The one-dimensional soft-Coulomb model of H–He–H

Four electrons on a continuous line repel by w(r) = 1/√(r² + 1), in atomic units. Fixed nuclei of charges 1, 2 and 1 at x = −1.5, 0 and 1.5 attract each with v(x) = −1/√((x + 1.5)² + 1) − 2/√(x² + 1) − 1/√((x − 1.5)² + 1). E is the lowest singlet. Nuclear repulsion is not included.

Bounds, including those on v and orbital energies, are rounded outwards (lower ones down, upper ones up). Gaps come from the printed numbers.

Cutting the line at ±12 with Neumann conditions can only lower E, and v ≥ −0.335 outside. With one, two, three or four electrons out there, their repulsion dropped and the rest bounded as below, the energy is at least −5.535 − 0.335 = −5.870, −4.603 − 2 × 0.335 = −5.273, −2.663 − 3 × 0.335 = −3.668 or −4 × 0.335 = −1.340. So a lower bound for |x| < 12 holds on the whole line, up to −5.870.

At the nuclei, v(0) = −1/√3.25 − 2 − 1/√3.25 = −3.109 and v(1.5) = −1/√10 − 2/√3.25 − 1 = −2.426. Inside the cuts, orbitals 1 to 5 have energies of at least −2.663, −1.958, −1.415, −0.987, −0.730. Dropping w gives E ≥ −2 × 2.663 − 2 × 1.958 = −9.242.

A preliminary trial state gives E ≤ −5.95. Bazley's inequality w ≥ P[P(w + c)⁻¹P]⁻¹P − c holds for any projection P and shift c > 0. If P keeps the orbital products with energy under the cutoff −5.95 + 6c, all others stay at or above −5.95, and a finite matrix gives the bound. Projected singly, the pairs in the orbitals (1,1,2,2), even or odd under exchange, would trade means for harmonic means:
pair | number | ⟨w⟩ | 1/⟨1/(w + 0.1)⟩ − 0.1
(1,1) even | 1 | 0.751 | 0.695
(1,2) odd | 3 | 0.606 − 0.111 ≈ 0.495 | 0.453
(1,2) even | 1 | 0.606 + 0.111 ≈ 0.717 | 0.652
(2,2) even | 1 | 0.582 | 0.476
First order is about −9.242 + 0.751 + 3 × 0.495 + 0.717 + 0.582 ≈ −5.707. The cutoff −5.35 keeps 209 singlets and gives −5.974. The best trial state's main configurations in the first eight orbitals have these uncertified weights.
orbitals | energy | in that matrix's lowest state | in the best trial state
(1,1,2,2) | −2 × 2.663 − 2 × 1.958 = −9.242 | 0.7117 | 0.7065
(1,1,2,4) | −2 × 2.663 − 1.958 − 0.987 = −8.271 | 0.1983 | 0.2006
(1,2,2,3) | −2.663 − 2 × 1.958 − 1.415 = −7.994 | 0.0492 | 0.0504
(1,1,3,3) | −2 × 2.663 − 2 × 1.415 = −8.156 | 0.0279 | 0.0282
(1,1,4,4) | −2 × 2.663 − 2 × 0.987 = −7.300 | 0.0046 | 0.0049
(1,2,3,4) | −2.663 − 1.958 − 1.415 − 0.987 = −7.023 | 0.0024 | 0.0027
(1,1,3,5) | −2 × 2.663 − 1.415 − 0.730 = −7.471 | 0.0020 | 0.0020
all others | – | 0.0039 | 0.0047

Rayleigh–Ritz with walls at ±12 gives upper bounds, and gaps are relative to w's effect, 3.28.
c | cutoff | Neumann states | lower | upper | gap | time
0.1 | −5.35 | 209 | −5.974 | −5.962 | 0.37% | 0.38 s
0.3 | −4.15 | 628 | −5.9675 | −5.9633 | 0.13% | 0.92 s
So −5.9675 ≤ E ≤ −5.9633. Removing electrons in turn (the least spin is lowest, by Lieb–Mattis) leaves [H–He–H]⁺ in [−5.5336, −5.5321], costing 0.4297 to 0.4354, then [H–He–H]²⁺ in [−4.60232, −4.60230], costing 0.92978 to 0.93130, then [H–He–H]³⁺ in [−2.66248, −2.66247], costing 1.93982 to 1.93985.

Moving the three nuclei gives:
spacings | nuclear repulsion | that plus E
0.5, 0.5 | 4w(0.5) + w(1) = 4.2848 | [−2.3722, −2.3662]
1, 1 | 4w(1) + w(2) = 3.2756 | [−3.0697, −3.0645]
1.5, 1.5 | 4w(1.5) + w(3) = 2.53503 | [−3.4325, −3.4282]
2, 2 | 4w(2) + w(4) = 2.0314 | [−3.5591, −3.5534]
3, 3 | 4w(3) + w(6) = 1.4293 | [−3.5654, −3.5589]